Glauber dynamics of the Ising model with mixed couplings on the two-leg ladder

Every site of the two-leg ladder (each site has 2 leg bonds and 1 rung bond) has a spin + or −. A configuration's weight has a factor 3 per leg bond with equal spins and 3/4 per rung bond with equal spins. At rate 1 each site is redrawn given the rest. Bound the generator's least nonzero decay rate Δ, for all large periodic systems whose length is a multiple of 6 cells.

All bounds and ranges are rounded outwards (lower limits down, upper ones up). The percentage width comes from the printed bounds.

Dobrushin's bound. A one-site difference between two coupled copies heals at rate 1. It spreads to a neighbour no faster than its influence, the total variation by which it changes that neighbour's law. So Δ ≥ 1 − Σ influence. Throughout, outside neighbours are treated as independent, even if shared or adjacent, which only adds cases. A site's law, as one neighbour (the partner) changes, with one row for each value of its odds:
other neighbours | odds +:− without the partner | P(+) if the partner is +, − | influence
leg bond:
leg +, rung + | 9:4 | 27/31, 3/7 | 96/217
leg +, rung − | 4:1 | 12/13, 4/7 | 32/91
leg −, rung + | 1:4 | 3/7, 1/13 | 32/91
leg −, rung − | 4:9 | 4/7, 4/31 | 96/217
rung bond:
leg ++ | 9:1 | 27/31, 12/13 | 21/403
leg +− | 1:1 | 3/7, 4/7 | 1/7
leg −− | 1:9 | 1/13, 4/31 | 21/403
Here 1 − (2·96/217 + 1·1/7) is −6/217, so it fails.

Pairs. Minus the generator is a sum H of projectors hₓ = 1 − (conditional average over site x), which commute unless adjacent, so H² ≥ H + Σ{h,h′} over bonds. Also {h,h′} ≥ −c(h + h′), with c the two sites' maximal correlation given the rest. The largest distinct values:
bond | their odds without each other | joint weights | c²
leg | 9:4, 9:4 | [[81,12], [12,16]] | 1152²/(93·28·93·28) = 9216/47089
rung | 1:1, 1:1 | [[3,4], [4,3]] | 7²/(7·7·7·7) = 1/49
So the largest c on each bond equals the largest influence, and this gains nothing on Dobrushin.

The coefficient of h may depend on the other sites, which h leaves alone. An exact check shows {h,h′} + ah + a′h′ ≥ 0 with these a, listed by the site's odds without its partner, for partner +, −:
leg bond: 9:4 → 0.443, 0.443; 4:1 → 0.402, 0.345; 4:9 → 0.443, 0.443; 1:4 → 0.345, 0.402
rung bond: 9:1 → 0.046, 0.128; 1:1 → 0.143, 0.143; 1:9 → 0.128, 0.046
Over its bonds, a site's a add up to 2·0.443 + 0.046 = 0.932 amid leg ++, rung +; 0.443 + 0.345 + 0.143 = 0.931 amid leg +−, rung +; 2·0.402 + 0.128 = 0.932 amid leg ++, rung −; 0.345 + 0.443 + 0.143 = 0.931 amid leg +−, rung −; 2·0.402 + 0.128 = 0.932 amid leg −−, rung +; 2·0.443 + 0.046 = 0.932 amid leg −−, rung −. The largest possible sum is 0.932, so Δ ≥ 0.068.

Clusters. A semidefinite program shares the products in H² among the bonds and the connected sets of k sites, so that each set's Σb{h,h′} + Σah is ≥ 0 for every boundary. Then Δ ≥ 1 − Σa, summed over the sets that contain a site.
k | shapes | boundary cases | Δ ≥ (each a constant) | Δ ≥ (each a depends on the neighbours) | unknowns in the latter | seconds
2 | 2 | 16 | fails (≈ −0.028) | 0.0697 | 14 | 0.02
3 | 2 | 60 | 0.0413 | 0.0920 | 55 | 0.1
4 | 5 | 173 | 0.0762 | 0.105 | 125 | 1
5 | 6 | 482 | 0.0910 | 0.111 | 264 | 24
Without the positive products of non-neighbours, k = 5 gives 0.102.

Upper bound. Δ ≤ ⟨H²⟩/⟨H⟩ for any test function. Take Σεₓuₓ, with u = 1, −1 on +, − and ε changing sign across rung bonds only. With dₓ = hₓuₓ, the ratio is 1 + 2Σ_bonds Re(ε*ε′)⟨dd′⟩/Σ_sites |ε|²⟨d²⟩. Each average lies between its extremes over all boundary conditions of a surrounding patch:
patch | ⟨d²⟩ | ⟨dd′⟩ leg | ⟨dd′⟩ rung | Δ ≤
6 sites (0.01 s) | 0.47 to 0.676 | −0.259 to −0.184 | 0.0354 to 0.0682 | 0.404
10 sites (0.02 s) | 0.539 to 0.607 | −0.234 to −0.21 | 0.0448 to 0.0553 | 0.235
14 sites (0.04 s) | 0.563 to 0.586 | −0.229 to −0.219 | 0.0482 to 0.0516 | 0.171
20 sites (0.6 s) | 0.573 to 0.578 | −0.226 to −0.223 | 0.0496 to 0.0503 | 0.143
Per cell, the last is 1 + (−4·0.223 − 2·0.0496)/(2·0.578). So 0.111 ≤ Δ ≤ 0.143, a width of 22% of the upper bound.